Ising model on the two-sublattice honeycomb lattice, with J₁, J₂ and Y

The infinite two-sublattice honeycomb lattice consists of the integer points (x, y) with x − y ≡ 1 (type A) or 2 (type B) mod 3, with metric R² = x² + xy + y². Each site has a spin σ = ±1, and H = Σ J σᵢσⱼ + Σ Y σᵢσⱼσₖσₗ, counting each pair once, with couplings labelled by symmetry class. Y acts on every image of the centred triangle (1,0), (−1,1), (0,1), (0,2) (1/2 per site).

class | R² | example | pairs per site
1 | 1 | (1,0) to (0,1), A–B | 3/2
2 | 3 | (1,0) to (0,2), A–A | 3/2

Bound the ground-state energy per site, E₀, for (J₁, J₂, Y) = (−3, 2, 1), (4, 3, −1) and (−4, 1, 1).

With spatial averages C = ⟨σᵢσⱼ⟩ and U = ⟨σᵢσⱼσₖσₗ⟩, the energy per site is E = (3/2)J₁C₁ + (3/2)J₂C₂ + (1/2)YU. An inequality that holds in every state of a small cluster can be averaged over all the cluster's symmetry images. That makes it a linear constraint on these moments in any configuration, periodic or not. Below, a, b, c, … are the values on a cluster's sites, in order, and brackets give the classes of their pairs. Each step adds a constraint that the last optimum violates, and minimizes E again. The steps were picked from a wider search, with the final certificate known.

For (−3, 2, 1), E = −(9/2)C₁ + 3C₂ + (1/2)U. Term by term, E ≥ −8 at the moments (C₁, C₂, U) = (1, −1, −1).
On the triangle a (1,0), b (0,1), c (0,2) [ab, bc in class 1; ac in 2], ⟨(a−b+c)²⟩ = 3 − 4C₁ + 2C₂ ≥ 1, as the sum is odd, so L₁ = 1 − 2C₁ + C₂ ≥ 0. It was −2 at the last optimum; now linear programming gives E ≥ −7/2 at (0, −1, −1).
On the equilateral triangle a (1,0), b (−1,1), c (0,2) [all pairs in class 2], (a+b+c)² ≥ 1 gives L₂ = 1 + 3C₂ ≥ 0. It was −2; now E ≥ −3 at (1/3, −1/3, −1).
The certificate is E + 3 = (9/4)L₁ + (1/4)L₂ + (1/2)(1 + U), in which no term is negative. From above, a search of periodic cells suggests σ = −1 only where x − y ≡ 1, 2 mod 6 (4-site cell). Per cell 2 of 6 and 4 of 6 pairs are antiparallel, which matches the optimum, so E₀ = −3.
Relative to the ordering energy (a uniformly random configuration’s energy minus this one’s), 3, the gap went 167%, 17%, 0, and dropping one constraint reopens it to 100% (L₁) or 17% (L₂). For general couplings the multipliers are −3J₁/4 on L₁, (J₁ + 2J₂)/4 on L₂ and Y/2 on (1 + U). Varying Y alone, the proof holds for Y ≥ 0.

For (4, 3, −1), E = 6C₁ + (9/2)C₂ − (1/2)U. With L₁ and L₂, E ≥ −8 at (−1, −1/3, 1).
On the sites of L₁, (a+b+c)² ≥ 1 gives L₃ = 1 + 2C₁ + C₂ ≥ 0. It was −4/3; now E ≥ −4 at (−1/3, −1/3, 1).
The certificate is E + 4 = (1/2)L₂ + 3L₃ + (1/2)(1 − U). Take σ = −1 only where x + y ≡ 0 mod 2 (4-site cell). Per cell 4 of 6 and 4 of 6 pairs are antiparallel, which matches the optimum, so E₀ = −4.
Relative to the ordering energy, 4, the gap went 100%, 0, and dropping one constraint reopens it to 25% (L₂) or 100% (L₃). As C₁ = −1/3 − (1/6)L₂ + (1/2)L₃, any configuration within ε of E₀ has −1/3 − (1/3)ε ≤ C₁ ≤ −1/3 + (1/6)ε.

For (−4, 1, 1), E = −6C₁ + (3/2)C₂ + (1/2)U. With L₁ to L₃, E ≥ −5 at (1, 1, −1).
On the centred triangle a (1,0), b (−1,1), c (0,1), d (0,2), add these lines, whose means follow the arrows:
  −(ac + bc + cd) → −3C₁
  −(ab + ad + bd) → −3C₂
  3abcd → 3U
Over 2⁴ states the least sum is −3, so L₄ = 1 − C₁ − C₂ + U ≥ 0. It was −2; now E ≥ −4 at (1, 1, 1).
The certificate is E + 4 = 2L₁ + (1/2)L₄ + (3/2)(1 − C₁). Take σ = +1 everywhere. Per cell 0 of 3 and 0 of 3 pairs are antiparallel, which matches the optimum, so E₀ = −4.
Relative to the ordering energy, 4, the gap went 25%, 0, and dropping one constraint reopens it to 67% (L₁) or 25% (L₄). For general couplings the multipliers are (3J₂ + Y)/2 on L₁, Y/2 on L₄ and (−3J₁ − 6J₂ − 3Y)/2 on (1 − C₁). Varying J₂ alone, the proof holds for −1/3 ≤ J₂ ≤ 3/2. Above 3/2 the structure is beaten by σ = −1 only where x − y ≡ 1, 2 mod 6 (4-site cell), with moments (1/3, −1/3, −1).

The searches whose results were kept took 0.5 s.